The vorticity at which a superconducting disc nucleates in a non-uniform field

The linearized Ginzburg–Landau operator H = (−i∇ − A)² acts on the continuum disc r < 1, with ∂ψ/∂r = −½ψ at r = 1. The field is B = 10 − 16r², so A_φ = 5r − 4r³. Which angular factor e^(imφ) has the lowest level E, and what is E?

Bounds are rounded outwards (lower ones down, upper ones up). Gaps come from the printed numbers.

The enclosed flux is Φ = 5r² − 4r⁴ quanta, and sector m has the potential (m − Φ)²/r². Since 0 ≤ Φ ≤ 1.5625, any m < 0 or m > 2 has a higher potential everywhere than the nearer of those two, and can't be lowest. Put x = r² and write the radial function as r^|m| f(x). For f > 0 obeying the boundary conditions, a sector's lowest level lies within the range of Hf/f (Barta). When its numerator and denominator are expanded in x^j(1 − x)^(n − j), with n the larger degree, Hf/f is a weighted mean of the ratios of their coefficients. Numerical solutions suggest separating the sectors at 3.5.

m = 1: Hf = −4x f″ − 8f′ − (10 − 33x + 40x² − 16x³)f, with f′(1) = −(3/4)f(1).
  f = 9 − 9x + 7x² − 4x³ + x⁴, f′ = −9 + 14x − 12x² + 4x³,
  Hf/f = (−18 + 219x − 535x² + 695x³ − 566x⁴ + 305x⁵ − 104x⁶ + 16x⁷)/(9 − 9x + 7x² − 4x³ + x⁴).
The ratios are −18/9 ≈ −2.00, 93/54 ≈ 1.72, 401/142 ≈ 2.82, 675/211 ≈ 3.20, 614/190 ≈ 3.23, 334/103 ≈ 3.24, 101/31 ≈ 3.26, 12/4 ≈ 3.00, all below 3.5.

m = 0: Hf = −4x f″ − 4f′ + (25x − 40x² + 16x³)f, with f′(1) = −(1/4)f(1).
  f = 17 − 17x + 27x² − 20x³ + 5x⁴, f′ = −17 + 54x − 60x² + 20x³,
  Hf/f = (68 − 7x − 385x² + 1307x³ − 1852x⁴ + 1357x⁵ − 520x⁶ + 80x⁷)/(17 − 17x + 27x² − 20x³ + 5x⁴).
The ratios are 68/17 ≈ 4.00, 469/102 ≈ 4.60, 1001/282 ≈ 3.55, 1657/455 ≈ 3.64, 1766/450 ≈ 3.92, 1116/267 ≈ 4.18, 375/87 ≈ 4.31, 48/12 ≈ 4.00, all above 3.5.

m = 2: Hf = −4x f″ − 12f′ − (20 − 41x + 40x² − 16x³)f, with f′(1) = −(5/4)f(1).
  f = 18 − 36x + 47x² − 42x³ + 22x⁴ − 5x⁵, f′ = −36 + 94x − 126x² + 88x³ − 25x⁴,
  Hf/f = (72 − 46x − 616x² + 2383x³ − 3918x⁴ + 3434x⁵ − 1757x⁶ + 552x⁷ − 80x⁸)/(18 − 36x + 47x² − 42x³ + 22x⁴ − 5x⁵).
The ratios are 72/18 ≈ 4.00, 530/108 ≈ 4.91, 1078/299 ≈ 3.61, 1753/492 ≈ 3.56, 2187/517 ≈ 4.23, 1694/351 ≈ 4.83, 677/150 ≈ 4.51, 141/37 ≈ 3.81, 24/4 ≈ 6.00, all above 3.5.

So the ground state has m = 1. Polynomials fitted to flatten Hf/f about the numerical energies, checked exactly, for it and for m = 0, which lies about 1.42 higher:
degree | E ≥ | E ≤ | m = 0 level ≥ | ≤ | E's gap/splitting | seconds
3 | 0.7 | 3.9 | 3.1 | 4.7 | 2.3 | 0.01
4 | 2.21 | 2.94 | 3.88 | 4.14 | 0.51 | 0.02
6 | 2.595 | 2.631 | 4.020 | 4.041 | 0.025 | 0.02
8 | 2.61320 | 2.61417 | 4.03071 | 4.03117 | 6.8e-4 | 0.03
11 | 2.6136863 | 2.6136892 | 4.0309454 | 4.0309469 | 2.0e-6 | 0.05

The candidate sectors' lowest levels are about 4.031 (m = 0), 2.614 (m = 1) and 4.430 (m = 2).

The lowest sector as B is scaled:
factor | m | lower | upper
0.3 | 0 | 1.1712 | 1.1713
0.55 | 0 | 1.8445 | 1.8446
0.85 | 1 | 2.5119 | 2.5120
1 | 1 | 2.6136 | 2.6137
1.1 | 1 | 2.7623 | 2.7624